Sums of squares for a spin-½ chain with XXZ and YY terms

Each site n ∈ ℤ has a spin ½, with Pauli matrices Xₙ, Yₙ, Zₙ, and

H = Σₙ [−XₙXₙ₊₁Zₙ₊₂ + YₙYₙ₊₁].

Bound the ground-state energy per site, e, by writing H as a constant plus squares.

Bounds are rounded outwards (lower ones down, upper ones up). Gaps come from the printed numbers.

Term by term, e ≥ −2. Anticommuting terms do better: (−X₁X₂Z₃ + Y₃Y₄)² = 2, so e ≥ −√2 ≥ −1.415.

A square A†A has a nonnegative mean, and a Pauli string's lies in [−1, 1]. Write ≃ for equality once summed over translates.
A = 10 + 6Y₁Y₂ − 2X₁X₂Z₃ − 5X₂X₃Z₄ − 2X₃X₄Z₅ has A†A = 169 + 120Y₁Y₂ − 40X₁X₂Z₃ + 24Z₁Z₂Z₃ − 100X₂X₃Z₄ − 40X₃X₄Z₅ − 24Y₁Y₂X₃X₄Z₅ ≃ 169 + 120Y₁Y₂ − 180X₁X₂Z₃ + 24Z₁Z₂Z₃ − 24Y₁Y₂X₃X₄Z₅.
B = 3 − 6Y₁Y₂ − 6Y₂Y₃ − 12Y₁Y₃ − 5X₂X₃Z₄ − 5X₃X₄Z₅ has B†B = 275 + 108Y₁Y₂ + 108Y₂Y₃ − 30X₂X₃Z₄ − 60Z₂Z₃Z₄ − 30X₃X₄Z₅ + 60Y₁Y₂X₃X₄Z₅ ≃ 275 + 216Y₁Y₂ − 60X₁X₂Z₃ − 60Z₁Z₂Z₃ + 60Y₁Y₂X₃X₄Z₅.
The summand of H is then ≃ 0.00492 A†A + 0.00189 B†B − 1.35123 + 0.00136 Y₁Y₂ − 0.001 X₁X₂Z₃ − 0.00468 Z₁Z₂Z₃ + 0.00468 Y₁Y₂X₃X₄Z₅, so e ≥ −1.35123 − 0.00136 − 0.001 − 0.00468 − 0.00468 = −1.36295.

Matrix-product states of bond dimension χ give e ≤ −1.100 (χ = 2), −1.163 (χ = 4), −1.211 (χ = 8) and −1.213 (χ = 16 to 32). From its unrounded means, the best has ⟨A†A⟩ = 18 and ⟨B†B⟩ = 28. With their weights these contribute 0.089 + 0.053 = 0.142 to its excess of about 0.150 over −1.36295, and the leftover strings the rest. The best product state found has −1.000, which puts the correlation energy at about 0.213. Gaps to −1.213 below are fractions of that.

A semidefinite program finds the best squares built from all strings, of limited length, in a window of sites, with leftover terms of H bounded by their size:

most factors | most sites spanned | window | strings | e ≥ | gap | time
1 | 1 | 4 | 13 | −2 | 369% | 0.01 s
1 | 1 | 12 | 37 | −2 | 369% | 0.01 s
2 | 2 | 4 | 40 | −1.415 | 95% | 0.02 s
2 | 2 | 10 | 112 | −1.354 | 66% | 0.04 s
2 | 3 | 6 | 100 | −1.343 | 61% | 0.03 s
3 | 3 | 4 | 112 | −1.347 | 63% | 0.03 s
3 | 3 | 6 | 208 | −1.334 | 57% | 0.07 s
2 | 3 | 10 | 184 | −1.319 | 50% | 0.07 s
3 | 3 | 8 | 304 | −1.267 | 25% | 0.2 s
3 | 3 | 12 | 496 | −1.252 | 18% | 1 s
3 | 4 | 6 | 397 | −1.334 | 57% | 0.2 s
4 | 4 | 6 | 640 | −1.334 | 57% | 0.5 s
4 | 4 | 8 | 1024 | −1.256 | 20% | 9 s

So −1.252 ≤ e ≤ −1.213. The lower bound comes from the row (3, 3, 12), by a separate certificate that is not printed. The row (3, 3, 8) falls from −1.267 to −1.273 when the squares may not use XₙZₙ₊₁ anywhere, −1.272 without Xₙ, −1.271 without Zₙ, −1.270 without ZₙYₙ₊₁, −1.270 without XₙXₙ₊₁, −1.270 without YₙZₙ₊₁, −1.270 without YₙXₙ₊₁ and −1.269 without XₙYₙ₊₁. Other strings, which it uses no more than these, were not tested.

uncertified mean | best row's optimum | trial state
XₙXₙ₊₁Zₙ₊₂ | 0.411 | 0.371
YₙYₙ₊₁ | −0.841 | −0.843
ZₙZₙ₊₁Zₙ₊₂ | 0.403 | 0.370
YₙYₙ₊₁Xₙ₊₂Xₙ₊₃Zₙ₊₄ | −0.395 | −0.339